Closed-walk bounds for the Kitaev model on a bond-depleted honeycomb lattice, K = (3, 3, 3, 2)

Spins 1/2, with their three Pauli matrices Γ, sit on an infinite honeycomb lattice with 1/6 of its bonds removed. Its 2D cell has eight sites (A1 to A4, B1 to B4), and B2(0,1) is B2 shifted by (0,1) cells. Each cell's ten bonds form four symmetry classes:
class 1, K₁ = 3: A1–B4, A2–B1, A3–B2, A4–B3 (making dimers)
class 2, K₂ = 3: B1–B2(0,1), B3–B4(0,−1) (making dimers)
class 3, K₃ = 3: A1–A4, A2–A3 (making dimers)
class 4, K₄ = 2: A1–A2, A3–A4(1,0) (making dimers)
A site uses a different Γ for each of its bonds in H = Σ K ΓᵢΓⱼ. Bound the ground-state energy per site, e, without assuming a flux sector.

Bounds are rounded outwards (lower ones down, upper ones up). Gaps come from the printed bounds.

Kitaev's mapping turns H into free Majorana fermions with conserved bond signs uᵢⱼ = −uⱼᵢ = ±1. For the best signs, e = −⟨|ε|⟩/2, averaged over the eigenvalues ε of Mᵢⱼ = iKuᵢⱼ. Row sums show |ε| ≤ 8. The moments μₙ = ⟨εⁿ⟩ count closed walks, and odd loops cancel against their reverses. Let w₁, w₂ be the mean product of iu around these loops, from −1 (π flux) to 1:
w₁: A1–A2–B1–B2(0,1)–A3(0,1)–A2(0,1)–A1(0,1)–A4(0,1)–B3(0,1)–B4, two decagons a cell
w₂: A1–A2–B1–B2(0,1)–A3(0,1)–A2(0,1)–A1(0,1)–A4(0,1)–A3(−1,1)–B2(−1,1)–B1(−1,0)–A2(−1,0)–A3(−1,0)–A4, two 14-site loops a cell
With ΣK² = 22 at A1 and 18 at B1,
  μ₂ = 20
  μ₄ = 638
  μ₆ = 23468
  μ₈ = 927686
  μ₁₀ = 38281580 + 131220w₁
  μ₁₂ = 1624821116 + 19525536w₁
  μ₁₄ = 70337411192 + 1834875504w₁ + 6613488w₂

Cauchy–Schwarz gives e ≥ −√μ₂/2 ≥ −2.2361. An even polynomial that touches t = |ε| from above at 3 and 6 uses more:
  32076 + 6075t² − 108t⁴ + t⁶ − 26244t = (t − 3)²(t − 6)²(99 + 18t + t²) ≥ 0.
Averaging gives 26244⟨|ε|⟩ ≤ 108140 for any flux. So e ≥ −27035/13122 > −2.0603.

For a trial sector, take u = 1 along each bond as listed, but −1 on A2–A3, repeated in every cell. Then w₁ = 1 and w₂ = 1, and this sector has μ₄ = 638 and μ₆ = 23468. Hölder's inequality gives e ≤ −√(μ₂³/μ₄)/2 ≤ −1.7705, and polynomials under |ε| of degree 8, 12, 16, 20 and 60 give −1.9125, −1.9610, −1.9799, −1.9900 and −2.0059. An uncertified band sum is −2.0069.

Any even polynomial above |ε| on [0, 8] bounds e from below once every loop is given its worst flux. A linear program picks one of each degree, and Sturm's theorem checks it. The last two columns describe the uncertified optimum, and like the gap they use the loop relations.
degree | loop types | e ≥ | with loop relations | relative gap to −2.0059 | touches at t | w₁, w₂
2 | 0 | −2.2361 | −2.2361 | 11% | 4.5 | –
4 | 0 | −2.1388 | −2.1388 | 6.6% | 3.8, 8.0 | –
6 | 0 | −2.0569 | −2.0569 | 2.5% | 2.6, 6.2 | –
8 | 0 | −2.0429 | −2.0429 | 1.8% | 2.3, 5.9, 8.0 | –
10 | 1 | −2.0262 | −2.0262 | 1.0% | 1.9, 4.9, 6.7 | 1
12 | 1 | −2.0226 | −2.0226 | 0.83% | 1.8, 4.7, 6.5, 8.0 | 1
14 | 2 | −2.0165 | −2.0165 | 0.53% | 1.5, 3.9, 5.7, 6.9 | 1, 1
16 | 2 | −2.0149 | −2.0149 | 0.45% | 1.4, 3.6, 5.6, 6.8, 8.0 | 1, 1
18 | 5 | −2.0122 | −2.0122 | 0.31% | 1.3, 3.2, 5.0, 6.2, 7.0 | 1, 1
20 | 6 | −2.0116 | −2.0115 | 0.28% | 1.2, 3.0, 4.9, 6.1, 6.9, 8.0 | 1, 1
The 30 loop relations at degree 20 are the linear inequalities that follow when two loops' signs fix that of a third.

The best lower bound is the table's entry for degree 20 with loop relations, from a separate polynomial that isn't printed. So −2.0115 ≤ e ≤ −2.0059. At degree 20 with the loop relations, w₁ ≤ 0.24 would force e ≥ −2.0058, so over 62% of those decagons have zero flux; and w₂ ≤ −0.28 would force e ≥ −2.0058, so over 36% of those 14-site rings have zero flux. The 0.0056 between the bounds is too wide for this energy argument to fix the sign of w₂.